An electron and a repulsive charge in a disc with a harmonic potential: Temple and Lehmann bounds

In effective atomic units, H = −½∇² + 1/r + 0.005r² acts in the 2D continuum region r < 4, with ψ = 0 at r = 4. States go as e^(imφ). Enclose E, the second level with m = 1. Levels are counted within that sector.

Bounds, including intermediate ones, are rounded outwards (lower ones down, upper ones up). Gaps and percentages come from the printed numbers.

If E < ρ ≤ E₃, the third level, then (H − E)(H − ρ) ≥ 0. That gives Temple's E ≥ ⟨H⟩ − variance/(ρ − ⟨H⟩) whenever ⟨H⟩ < ρ. Since 1/r + 0.005r² ≥ 0.33, and the third level without it is at least 3.234, E₃ ≥ 3.564. Rounding down, take ρ = 3.5.

Put r = 4x and write the radial function as r f(x). On 0 < x < 1,
  Hf = [−25x f″ − 75f′ + (200 + 64x³)f]/(800x).
The measure is x³ dx, and f needs f(1) = 0. The first four basis functions are
  f₁ = 1 − x,  Hf₁ = (11/32)/x − 1/4 + (2/25)x² − (2/25)x³
  f₂ = x − x²,  Hf₂ = −(3/32)/x + 1/2 − (1/4)x + (2/25)x³ − (2/25)x⁴
  f₃ = x² − x³,  Hf₃ = −1/4 + (23/32)x − (1/4)x² + (2/25)x⁴ − (2/25)x⁵
  f₄ = x³ − x⁴,  Hf₄ = −(15/32)x + x² − (1/4)x³ + (2/25)x⁵ − (2/25)x⁶
i, j | ⟨fᵢ, fⱼ⟩ | ⟨fᵢ, Hfⱼ⟩ | ⟨Hfᵢ, Hfⱼ⟩
1, 1 | 1/60 | 1117/67200 | 7384243/403200000
1, 2 | 1/105 | 1849/201600 | ≈0.00941229685
2, 2 | 1/168 | 6299/1008000 | ≈0.00830551790
1, 3 | 1/168 | 2887/504000 | 8280163/1267200000
2, 3 | 1/252 | 24821/5544000 | ≈0.00735272830
3, 3 | 1/360 | 78313/22176000 | ≈0.00752125470
1, 4 | 1/252 | 21521/5544000 | ≈0.00522971243
2, 4 | 1/360 | 18547/5544000 | ≈0.00672379066
3, 4 | 1/495 | 163391/57657600 | ≈0.00751298027
4, 4 | 1/660 | 138449/57657600 | ≈0.00796154406

The 2×2 secular equation 216000ε² − 721230ε + 501743 = 0 has roots 0.98806 and 2.3510 (rounded up), so E ≤ 2.3510. Lehmann's vector, which maximizes the Temple bound, is near
  f = 5f₁ − 8f₂ = 5 − 13x + 8x²,
  Hf = (79/32)/x − 21/4 + 2x + (2/5)x² − (26/25)x³ + (16/25)x⁴,
with ⟨H⟩ = 82411/36000 ≈ 2.289 and variance 1.3794. Subtracting 1.3794/1.211 ≈ 1.14 gives E ≥ 1.14.
The 3×3 secular equation ε³ − 7.899773ε² + 17.48187ε − 10.44099 ≈ 0 has roots 0.97077, 2.3477 and 4.5814 (rounded up), so E ≤ 2.3477. Lehmann's vector is near
  f = 2f₁ − 4f₂ + f₃ = 2 − 6x + 5x² − x³,
  Hf = (17/16)/x − 11/4 + (55/32)x − (9/100)x² − (12/25)x³ + (2/5)x⁴ − (2/25)x⁵,
with ⟨H⟩ = 229601/96800 ≈ 2.372 and variance 1.335. Subtracting 1.335/1.128 ≈ 1.184 gives E ≥ 1.18.
The 4×4 secular equation ε⁴ − 15.773173ε³ + 78.823320ε² − 143.34133ε + 78.399805 ≈ 0 has roots 0.97042, 2.1985, 4.5793 and 8.0252 (rounded up), so E ≤ 2.1985. Lehmann's vector is near
  f = 3f₁ + 23f₂ − 74f₃ + 44f₄ = 3 + 20x − 97x² + 118x³ − 44x⁴,
  Hf = −(9/8)/x + 117/4 − (1273/16)x + (3137/50)x² − (47/5)x³ − (194/25)x⁴ + (236/25)x⁵ − (88/25)x⁶,
with ⟨H⟩ = 768849/348920 ≈ 2.20351 and variance 0.039711. Subtracting 0.039711/1.2965 ≈ 0.03063 gives E ≥ 2.1728.

More polynomials close the gap, which is given relative to Δ = E₃ − E ≈ 1.79:
functions | Ritz upper | Temple with Ritz's vector | Lehmann lower | gap/Δ | seconds
2 | 2.4 | 1.1 | 1.1 | 0.73 | 0.002
3 | 2.4 | 1.0 | 1.1 | 0.73 | 0.003
4 | 2.199 | 2.145 | 2.174 | 0.014 | 0.004
5 | 2.198 | 2.138 | 2.175 | 0.013 | 0.006
7 | 2.19497 | 2.19421 | 2.19468 | 1.6e-4 | 0.009
9 | 2.1949507 | 2.1949475 | 2.1949496 | 6.1e-7 | 0.02
12 | 2.1949506589369 | 2.1949506589148 | 2.1949506589282 | 4.9e-12 | 0.02

The lower bound that each floor gives, with four functions (the last is min Hψ/ψ for a polynomial with two nodes):
floor | ρ | Lehmann
potential's minimum | 3.564 | 2.1758
local energy | 3.98 | 2.1824
At ρ = 3.5, raising the lower bound from 2.174 to 2.1949506589282 closes 84% of the 4-function gap.

Local-energy bounds on the same level with ∂ψ/∂r = −σψ at r = 4:
σ | lower | upper
0 | 1.4801 | 1.4802
0.2 | 1.5313 | 1.5314
2 | 1.8532 | 1.8533
∞ (ψ = 0) | 2.1949 | 2.1950